Ising triangle of three spins with a uniform cavity mode

With Pauli matrices X, Y, Z, and no cut-off on the quanta, whose energy is the unit,
H = h + a†a + gV(a + a†), g = 0.5,
h = 0.5(X₁ + X₂ + X₃) − 0.5(Z₁Z₂ + Z₁Z₃ + Z₂Z₃),
V = Z₁ + Z₂ + Z₃.
Enclose the lowest energy E.

Bounds, which may include a small safety margin, are rounded outwards (lower ones down, upper ones up). Gaps come from the printed numbers.

h has the lowest level −2.000. With |A|² = A†A, dropping |a + gV|² leaves h − 0.25V² ≥ −3.983, where
V² = 3 + 2(Z₁Z₂ + Z₁Z₃ + Z₂Z₃).
The bound ignores the commutators
C = [h, V] = −i(Y₁ + Y₂ + Y₃),
D = [V, C] = −2(X₁ + X₂ + X₃),
C†C = 3 + 2(Y₁Y₂ + Y₁Y₃ + Y₂Y₃).

Eigenstates have ⟨[H, Va]⟩ = ⟨(C − V)a − gV²⟩ = 0. Adding cg times this and its adjoint turns the square into |a + g(1 − c)V − gcC|², and leaves h − g²[(1 + c²)V² − c(1 − c)D + c²C†C]. Its lowest level, a lower bound on E for any c, is at least −3.971 at c = 0.03, −3.966 at 0.05, −3.965 at 0.1, −3.982 at 0.15 and −4.014 at 0.2 (near the best of eleven values tried, 10 ms in all). For c = 0.1 the operator is
h − 0.2525V² + 0.0225D − 0.0025C†C = −0.765 + 0.455(X₁ + X₂ + X₃) − 0.005(Y₁Y₂ + Y₁Y₃ + Y₂Y₃) − 1.005(Z₁Z₂ + Z₁Z₃ + Z₂Z₃).

The adiabatic bound works with the coordinate q = (a + a†)/2 instead. The zero-point energy of an oscillator of frequency κ gives a†a ≥ (1 − κ²)q² − (1 − κ)/2, and what is left can be minimized at each q. The lowest level of h + qV is concave in q, so it lies above its chords, and its slope is at most 3 in size. At q = 0, ±0.25, …, ±1.75 it is at least −2.001, −2.556, −3.25, −3.964, −4.687, −5.416, −6.15, −6.886. With κ = 0.1 the worst piece is −1.746 − 2.936q + 0.99q² − 0.45, at q ≈ 1.483, so E ≥ −4.373. A finer and wider grid gives −4.372 at κ = 0.1, and a coherent state at q = 1.5 gives E ≤ −3.899.

Ritz gives −2.872 with 1 quantum, −3.347 with 2, −3.769 with 4 and −3.9051 with 8. From below, E ≥ x if every 8×8 pivot Fₙ = h + n − x − (n + 1)g²VFₙ₊₁⁻¹V is positive, where a completed square shows Fₙ ≥ n/2 for large n. With that and Ritz at 25 quanta, E is in [−3.9072967, −3.9072966] (60 ms). Relative to the shift from h's level (≈ 1.91) the gaps are 4.0% (square), 3.0% (commutator) and 24% (adiabatic).

uncertified means | h | V² | D | C†C
lowest level at c = 0 | −1.87 | 8.46 | 2.00 | 1.54
at c = 0.1 | −1.84 | 8.57 | 1.77 | 1.66
Ritz state, with ⟨a†a⟩ ≈ 2.1 | −1.75 | 8.72 | 1.27 | 2.93

As g varies, with the lower bounds on the left:
g | square | commutator (c) | adiabatic (κ) | E | coherent state
0.125 | −2.111 | −2.107 (0.15) | −2.257 (0.7) | [−2.090, −2.089] | −2.016
0.25 | −2.459 | −2.445 (0.15) | −2.733 (0.4) | [−2.394, −2.393] | −2.339
0.375 | −3.074 | −3.055 (0.1) | −3.419 (0.2) | [−2.990, −2.989] | −2.969
0.5 | −3.983 | −3.965 (0.1) | −4.372 (0.1) | [−3.908, −3.907] | −3.899
0.75 | −6.696 | −6.683 (0.05) | −7.136 (0.05) | [−6.651, −6.650] | −6.646
1 | −10.583 | −10.575 (0.03) | −11.052 (0.05) | [−10.555, −10.554] | −10.553